Consistent marginals for the spin-½ XXZ sawtooth chain

Each cell n ∈ ℤ has spins aₙ and bₙ of length ½ (ħ = 1), and

H = Σₙ [−(aˣₙbˣₙ + aʸₙbʸₙ) − (bˣₙaˣₙ₊₁ + bʸₙaʸₙ₊₁) − 1.5 (aᶻₙbᶻₙ + bᶻₙaᶻₙ₊₁) + 1.5 (aˣₙaˣₙ₊₁ + aʸₙaʸₙ₊₁) + 2.25 aᶻₙaᶻₙ₊₁].

Bound the ground-state energy per cell, e, by requiring a cluster's density matrix to look translation invariant.

Gaps and percentages come from the printed, rounded numbers, unless stated otherwise.

On the consecutive sites a₁, b₁, a₂, b₂, a₃ (written a₁…a₃), sharing each term equally among its copies gives

K = −(1/2) (aˣ₁bˣ₁ + aʸ₁bʸ₁ + aˣ₂bˣ₂ + aʸ₂bʸ₂ + bˣ₁aˣ₂ + bʸ₁aʸ₂ + bˣ₂aˣ₃ + bʸ₂aʸ₃) − (3/4) (aᶻ₁bᶻ₁ + aᶻ₂bᶻ₂ + bᶻ₁aᶻ₂ + bᶻ₂aᶻ₃) + (3/4) (aˣ₁aˣ₂ + aʸ₁aʸ₂ + aˣ₂aˣ₃ + aʸ₂aʸ₃) + (9/8) (aᶻ₁aᶻ₂ + aᶻ₂aᶻ₃),

whose translates add up to H. The sectors of K begin at −0.990 for total Sᶻ = ±½ (10 states), −1.0159 for ±3/2 (5) and −0.1875 for ±5/2 (1). The lowest is a root of 2048λ³ + 768λ² − 1608λ − 279. So e ≥ −1.0159 (bounds are verified and rounded outwards). Averaged over translations, the true state has the same reduced density matrix (marginal) on a₁b₁a₂ and a₂b₂a₃, and minimizing ⟨K⟩ under that condition raises the bound to −0.9846. To see what matters, each row below requires one more operator to have the same mean on all its copies in the cluster. Each was picked for its gain and simplicity, from up to 13 tried at that step. Any last rows that gained almost nothing are left out.

operator | copies' means in the previous optimal density matrix | e ≥ | part of the full gain so far | lost if only this row is dropped (from unrounded values)
aᶻₙbᶻₙ | 0.15, −0.06 | −0.9995 | 52% | 82%
aˣₙbˣₙ + aʸₙbʸₙ | 0.10, 0.003 | −0.9898 | 83% | 46%
aˣₙaˣₙ₊₁ + aʸₙaʸₙ₊₁ | −0.36, −0.27 | −0.9851 | 98% | 15%

The multipliers of these conditions add terms that cancel between translates. Rounded, they give the certificate

K′ = −0.22 (aˣ₁bˣ₁ + aʸ₁bʸ₁) − 0.78 (aˣ₂bˣ₂ + aʸ₂bʸ₂) − 0.5 (bˣ₁aˣ₂ + bʸ₁aʸ₂) − 0.5 (bˣ₂aˣ₃ + bʸ₂aʸ₃) − 0.44 aᶻ₁bᶻ₁ − 1.06 aᶻ₂bᶻ₂ − 0.75 bᶻ₁aᶻ₂ − 0.75 bᶻ₂aᶻ₃ + 0.64 (aˣ₁aˣ₂ + aʸ₁aʸ₂) + 0.86 (aˣ₂aˣ₃ + aʸ₂aʸ₃) + 1.125 aᶻ₁aᶻ₂ + 1.125 aᶻ₂aᶻ₃.

On ↑↑↑↑↓, ↑↑↑↓↑, ↑↑↓↑↑, ↑↓↑↑↑, ↓↑↑↑↑ the matrix is [[−0.375, −0.25, 0.43, 0, 0], [−0.25, 0.7175, −0.39, 0, 0], [0.43, −0.39, −0.4075, −0.25, 0.32], [0, 0, −0.25, 0.4075, −0.11], [0, 0, 0.32, −0.11, −0.53]]. The sectors of K′ begin at −0.984 for total Sᶻ = ±½, −0.9856 for ±3/2 and −0.1875 for ±5/2. So e ≥ −0.9856. The last row's −0.9851 uses the multipliers before rounding, and the full −0.9846 uses all the conditions, in separate certificates.

On a₁…a₄, equal shares give −1.0014, and equal marginals on a₁…a₃ and a₂…a₄ give −0.95071.

operator | copies' means in the previous optimal density matrix | e ≥ | part of the full gain so far | lost if only this row is dropped (from unrounded values)
aˣₙaˣₙ₊₁ + aʸₙaʸₙ₊₁ | −0.42, −0.16, −0.42 | −0.96491 | 72% | 59%
aᶻₙbᶻₙ | 0.10, 0.02, −0.04 | −0.9591 | 83% | 1%
aˣₙbˣₙ + aʸₙbʸₙ | 0.073, 0.020, 0.002 | −0.9549 | 92% | 4%
bˣₙaˣₙ₊₁ + bʸₙaʸₙ₊₁ | 0.036, 0.014, 0.036 | −0.9538 | 94% | 4%
bᶻₙaᶻₙ₊₁ | 0.027, 0.015, 0.028 | −0.9530 | 95% | 1%

Rounded, the multipliers of these conditions give

K″ = −0.2 (aˣ₁bˣ₁ + aʸ₁bʸ₁) − 0.5 (aˣ₂bˣ₂ + aʸ₂bʸ₂) − 0.3 (aˣ₃bˣ₃ + aʸ₃bʸ₃) − 0.3 (bˣ₁aˣ₂ + bʸ₁aʸ₂) − 0.5 (bˣ₂aˣ₃ + bʸ₂aʸ₃) − 0.2 (bˣ₃aˣ₄ + bʸ₃aʸ₄) − 0.38 aᶻ₁bᶻ₁ − 0.6 aᶻ₂bᶻ₂ − 0.52 aᶻ₃bᶻ₃ − 0.52 bᶻ₁aᶻ₂ − 0.6 bᶻ₂aᶻ₃ − 0.38 bᶻ₃aᶻ₄ + 0.3 (aˣ₁aˣ₂ + aʸ₁aʸ₂) + 0.9 (aˣ₂aˣ₃ + aʸ₂aʸ₃) + 0.3 (aˣ₃aˣ₄ + aʸ₃aʸ₄) + 0.76 aᶻ₁aᶻ₂ + 0.73 aᶻ₂aᶻ₃ + 0.76 aᶻ₃aᶻ₄.

The sectors of K″ begin at −0.9532 for total Sᶻ = ±½, −0.947 for ±3/2, −0.880 for ±5/2 and −0.1875 for ±7/2. So e ≥ −0.9532. The last row's −0.9530 uses the multipliers before rounding, and the full −0.95071 uses all the conditions, in separate certificates.

Matrix-product states of bond dimension χ give e ≤ −0.843 (χ = 2), −0.867 (χ = 4), −0.871 (χ = 8) and −0.872 (χ = 16 to 32). The best product state found has −0.629, so the correlation energy is about 0.243. The table's three lower bounds impose no condition, equal means for the terms of H, and equal marginals. The gap from the third to −0.872 is given relative to the correlation energy.

best cluster tried of each length | states | no condition | terms of H | marginals | gap | time
a₁b₁a₂ | 8 | −1.3125 | −1.3125 | −1.3125 | 181% | 0.01 s
a₁…b₂ | 16 | −1.414 | −1.3125 | −1.3125 | 181% | 0.02 s
a₁…a₃ | 32 | −1.0159 | −0.9846 | −0.9846 | 46% | 0.03 s
a₁…b₃ | 64 | −1.107 | −0.9846 | −0.980 | 44% | 0.04 s
a₁…a₄ | 128 | −1.0014 | −0.953 | −0.95071 | 32% | 0.07 s
a₁…b₄ | 256 | −1.058 | −0.953 | −0.95071 | 32% | 0.2 s
a₁…a₅ | 512 | −0.967 | −0.918 | −0.915 | 18% | 2 s

Hence −0.915 ≤ e ≤ −0.872. The lower bound comes from the marginals on a₁…a₅, by a separate certificate that is not printed. On a₁…a₅, operators outside H close 7% of the gap left at −0.918.

uncertified mean | optimum on 5 spins | on 9 | trial state
aˣₙbˣₙ + aʸₙbʸₙ | 0.038 | 0.035 | 0.032
bˣₙaˣₙ₊₁ + bʸₙaʸₙ₊₁ | 0.038 | 0.035 | 0.032
aᶻₙbᶻₙ | 0.031 | 0.027 | 0.034
bᶻₙaᶻₙ₊₁ | 0.031 | 0.027 | 0.034
aˣₙaˣₙ₊₁ + aʸₙaʸₙ₊₁ | −0.307 | −0.281 | −0.262
aᶻₙaᶻₙ₊₁ | −0.157 | −0.151 | −0.140

The optimum has entropy 1.97 bits on a₁…a₃ but 2.16 on a₁b₁a₂, a drop that no translation-invariant state can have. On a₁…a₅ the drop is 0.56 bits.

With coefficient g on O = aᶻₙaᶻₙ₊₁, equal marginals within a₁…b₄ and freshly optimized trial states with χ ≤ 16 give:

g | e ≥ | e ≤ | product state | gap | ⟨O⟩ at the optimum | in the trial state
0.5625 | −0.751 | −0.716 | −0.648 | 51% | −0.002 | −0.017
1.125 | −0.783 | −0.745 | −0.589 | 24% | −0.130 | −0.079
2.25 | −0.95071 | −0.872 | −0.629 | 32% | −0.167 | −0.140
3.375 | −1.154 | −1.064 | −0.895 | 53% | −0.192 | −0.195
4.5 | −1.380 | −1.297 | −1.167 | 64% | −0.209 | −0.217